Young-diagram inequalities for the SU(4) chain of linked triangles

For each n ∈ ℤ, the sites aₙ, bₙ and cₙ have four states (colours), P swaps two sites, and

H = Σₙ [2 [P(aₙ, bₙ) + P(bₙ, cₙ) + P(aₙ, cₙ)] − P(cₙ, aₙ₊₁)].

Bound the ground-state energy per cell, e, in exact rationals.

Bounds and percentage ranges are rounded outwards (lower ends down, upper ends up), but values after ≈ are rounded to the nearest. The gap and percentages come from the printed bounds.

Averaged over n, let x = ⟨P(aₙ, bₙ) + P(bₙ, cₙ)⟩/2, y = ⟨P(aₙ, cₙ)⟩ and z = ⟨P(cₙ, aₙ₊₁)⟩, so that e = 4x + 2y − z. A block here is two groups of sites, with one coupling inside each and one between them. The sum P(A) of all swaps in a group equals Σ(column − row) over the boxes of its Young diagram, which has at most four rows and is written by row lengths. The swaps across are P(A; B) = P(A ∪ B) − P(A) − P(B), and α⊗β → γ gives the diagrams of A, B and A ∪ B. A block's lowest level, averaged over its images under the lattice's symmetries, is a linear inequality on the means, and a linear program combines these.

Single bonds give x ≥ −1, y ≥ −1 and z ≤ 1, so e ≥ −4 − 2 − 1 = −7. Such blocks of three, four, five or six gain nothing in x, y and z alone.

All two-group blocks of up to six among seven consecutive sites (ordered a₁, b₁, c₁, a₂, …), with 12 unknowns, stay at −7.

From above, take products of antisymmetrized blocks. A swap is −1 inside one, and between blocks its mean is the chance of equal colours. Periods of 1, 2, 3 and 4 cells were searched.
- Single sites, repeated every two cells: give colour 1 to a₁, c₂, colour 2 to b₁, b₂ and colour 3 to c₁, a₂. Then x = 0, y = 0 and z = 1, so e ≤ −1.
- Pairs, repeated every two cells: antisymmetrize a₁b₁ in colours {1, 2} and b₂c₂ in colours {1, 2}; give colour 3 to c₁, a₂. Then x = (−2×1 + 2×0)/4 = −1/2, y = 0 and z = (1 + 1/2)/2 = 3/4, so e ≤ −11/4 = −2.75.
- Up to four sites, repeated every cell: antisymmetrize a₁b₁c₁ in colours {1, 2, 3}. Then x = −1, y = −1 and z = 1/3, so e ≤ −19/3 ≈ −6.3333.

Numerically, weighted clusters of 8 sites certify e ≥ −6.40349 (2 s for the best cluster tried), and a matrix-product state of bond dimension 32 certifies e ≤ −6.40326 (4 s). The gap between the rational bounds −7 and −19/3 is 0.667, about 8.7% of the best upper bound's depth below the infinite-temperature energy of 1.25. By the numerical bounds, the rational lower bound's own error is 89 to 90% of that gap.

The matrix-product state has x = −0.9918, y = −0.9836 and z = 0.4690 (uncertified). Its excess over −7 is the sum of each inequality's slack times its multiplier:

inequality | slack | multiplier | product
x ≥ −1 | 0.0082 | 4 | 0.0328
y ≥ −1 | 0.0164 | 2 | 0.0328
z ≤ 1 | 0.5310 | 1 | 0.5310

These products, from the rounded means, add up to 0.5966.